Order of two Bloch levels at k = (1/2, 1/2, 0) in a body-centred tetragonal lattice with space group I422

A particle in the infinite continuum has H = −∇² + V, with

V = −0.8 C₁ + 0.6 C₂ − 0.5 C₃
C₁ = cos x cos z + cos y cos z
C₂ = cos x cos 3z + cos y cos 3z
C₃ = sin 2x sin y sin z − sin x sin 2y sin z

The coordinates are the phases bᵢ·r of the conventional cell's reciprocal basis, so ∇² = ∂x² + ∂y² + 0.25∂z², with energies in units of ħ²b₁²/2m. Reciprocal vectors G = (h, j, l) have integer entries with h + j + l even, and |G|² = h² + j² + 0.25l².

At Bloch vector k = (1/2, 1/2, 0), sector A is odd under (x, y, z) → (−x, −y, z) and (−y, −x, −z). Sector B is even under (−x, −y, z) and (−y, −x, −z). Bound their lowest levels, E_A and E_B, and Δ = E_B − E_A.

Bounds are rounded outwards (lower ones down, upper ones up), and each term in a sum's upper bound is rounded up. Percentages, and bounds on Δ for this V, come from the printed numbers.

Term by term V ≥ −(0.8×2 + 0.6×2 + 0.5×2) = −3.8, and subdividing the cell proves V ≥ v = −2.09.

Sector A has symmetrized waves of kinetic energy 0.5, 0.75, 1.5, …, of which seven are needed.

function | kinetic energy t | mean square
f₁ = sin(x/2 + y/2) | 0.5 | 1/2
f₂ = sin(3x/2 + y/2) sin z − sin(x/2 + 3y/2) sin z | 2.75 | 1/2
f₃ = sin(3x/2 + y/2) cos z + sin(x/2 + 3y/2) cos z | 2.75 | 1/2
f₄ = sin(3x/2 + y/2) cos 3z + sin(x/2 + 3y/2) cos 3z | 4.75 | 1/2
f₅ = sin(3x/2 − 3y/2) sin z | 4.75 | 1/4
f₆ = sin(5x/2 − y/2) sin z + sin(x/2 − 5y/2) sin z | 6.75 | 1/2
f₇ = sin(5x/2 + 3y/2) sin z − sin(3x/2 + 5y/2) sin z | 8.75 | 1/2

C₁f₁ = (1/2) f₃
C₂f₁ = (1/2) f₄
C₃f₁ = (1/4) f₂ − (1/2) f₅ + (1/4) f₆ − (1/4) f₇
Vf₁ = −0.125 f₂ − 0.4 f₃ + 0.3 f₄ + 0.25 f₅ − 0.125 f₆ + 0.125 f₇

So f₁ has energy θ = 0.5, and squared couplings (after normalization) w₂ = 0.125² = 0.015625, w₃ = 0.4² = 0.16, w₄ = 0.3² = 0.09, w₅ = 0.25²/2 = 0.03125, w₆ = 0.125² = 0.015625 and w₇ = 0.125² = 0.015625. W = V − v is nonnegative with mean 2.09 in f₁, so Cauchy–Schwarz gives W ≥ |Wf₁⟩⟨Wf₁|/⟨f₁, Wf₁⟩ (Aronszajn). This rank-one term lifts the lowest level of −∇² + v from −1.59 to at least E, for any E between that and the next level, −1.34, at which Σ w/(t + v − E) ≤ 2.09²/(E + 1.59) − 2.09. At E = −1.35 the left side is 0.175625/2.01 + 0.12125/4.01 + 0.015625/6.01 + 0.015625/8.01 ≤ 0.088 + 0.031 + 0.003 + 0.002 = 0.124 and the right is at least 16.11, so E_A ≥ −1.35. V averages 0 in f₃, so f₁ + u f₃ has energy (0.5 − 0.8 u + 2.75 u²)/(1 + u²), and u = 0.17 gives E_A ≤ 0.44.

Sector B starts at t = 0.5, 0.75, 1.5, …, of which eight are needed.

function | t | mean square
g₁ = cos(x/2 + y/2) | 0.5 | 1/2
g₂ = cos(x/2 − y/2) cos z | 0.75 | 1/4
g₃ = cos(3x/2 + y/2) cos z + cos(x/2 + 3y/2) cos z | 2.75 | 1/2
g₄ = cos(3x/2 + y/2) sin z − cos(x/2 + 3y/2) sin z | 2.75 | 1/2
g₅ = cos(x/2 − y/2) cos 3z | 2.75 | 1/4
g₆ = cos(3x/2 + y/2) cos 3z + cos(x/2 + 3y/2) cos 3z | 4.75 | 1/2
g₇ = cos(5x/2 − y/2) sin z − cos(x/2 − 5y/2) sin z | 6.75 | 1/2
g₈ = cos(5x/2 + 3y/2) sin z − cos(3x/2 + 5y/2) sin z | 8.75 | 1/2

C₁g₁ = g₂ + (1/2) g₃
C₂g₁ = g₅ + (1/2) g₆
C₃g₁ = −(1/4) g₄ + (1/4) g₇ − (1/4) g₈
Vg₁ = −0.8 g₂ − 0.4 g₃ + 0.125 g₄ + 0.6 g₅ + 0.3 g₆ − 0.125 g₇ + 0.125 g₈

Here θ = 0.5, and w₂ = 0.8²/2 = 0.32, w₃ = 0.4² = 0.16, w₄ = 0.125² = 0.015625, w₅ = 0.6²/2 = 0.18, w₆ = 0.3² = 0.09, w₇ = 0.125² = 0.015625 and w₈ = 0.125² = 0.015625. Now W has mean 2.09, and E = −1.36 lies between −1.59 and −1.34. The sum is 0.32/0.02 + 0.355625/2.02 + 0.09/4.02 + 0.015625/6.02 + 0.015625/8.02 ≤ 16.000 + 0.177 + 0.023 + 0.003 + 0.002 = 16.205, against 2.09²/0.23 − 2.09 ≥ 16.901, so E_B ≥ −1.36. V averages 0 in g₂, so g₁ + u g₂ has energy (0.5 − 0.8 u + 0.375 u²)/(1 + 0.5 u²), and u = 1.1 gives E_B ≤ 0.05.

So far −1.8 ≤ Δ ≤ 1.4, which leaves the order open. Now let P project on a sector's n functions of least kinetic energy, listed above or not. Ritz's upper bound ignores the rest. Schur's lower bound keeps the couplings to them, but lowers V to −2.09 among them. Aronszajn's lowers W = V + 2.09 ≥ 0 to WP(PWP)⁻¹PW, and also bounds the second level, which Temple's inequality needs.

sector | n | Ritz (upper) | Schur | Aronszajn | Temple | (upper − best lower)/splitting | time
A | 1 | 0.50 | −1.35 | −1.35 | no bound | 370% | 4 ms
A | 3 | 0.50 | 0.12 | 0.16 | no bound | 68% | 5 ms
A | 7 | 0.424 | 0.357 | 0.362 | −2.811 | 12% | 6 ms
A | 18 | 0.3919 | 0.3844 | 0.3845 | 0.2179 | 1.5% | 7 ms
A | 40 | 0.38670 | 0.38650 | 0.38651 | 0.37756 | 0.038% | 11 ms
A | 91 | 0.3865393 | 0.3865357 | 0.3865357 | 0.3862547 | 0.00072% | 30 ms
B | 1 | 0.50 | −1.52 | −1.36 | no bound | 372% | 5 ms
B | 3 | 0.05 | −0.32 | −0.26 | −1.54 | 62% | 5 ms
B | 7 | −0.070 | −0.137 | −0.130 | −0.266 | 12% | 6 ms
B | 18 | −0.1083 | −0.1146 | −0.1144 | −0.1422 | 1.2% | 6 ms
B | 40 | −0.11266 | −0.11305 | −0.11304 | −0.11634 | 0.076% | 12 ms
B | 91 | −0.1129924 | −0.1129951 | −0.1129950 | −0.1130380 | 0.00052% | 26 ms

Hence −0.4995343 ≤ Δ ≤ −0.4995281, and B is lower. Among all the levels at this k (uncertified), E_A is band 3 and E_B is band 1.

First-order perturbation theory gives Δ = 0, missing the splitting. Second order gives 0.5 − 0.175625/2.25 − 0.12125/4.25 − 0.015625/6.25 − 0.015625/8.25 ≈ 0.38902 for A, which is provably too high, by about 0.50% of |Δ|. For B it gives 0.5 − 0.32/0.25 − 0.355625/2.25 − 0.09/4.25 − 0.015625/6.25 − 0.015625/8.25 ≈ −0.96363, which is provably too low, by about 170% of |Δ|.

By Hellmann–Feynman, ⟨C⟩ is a level's slope in that term's amplitude. Every term has mean 0 in f₁ and g₁. The means in the converged states are uncertified, and the last column is proved.

term | mean in state A | in state B | Δ without the term
C₁ | 0.18 | 0.85 | [−0.0706, −0.0705]
C₂ | −0.08 | −0.29 | [−0.506, −0.505]
C₃ | 0.07 | 0.02 | [−0.513, −0.512]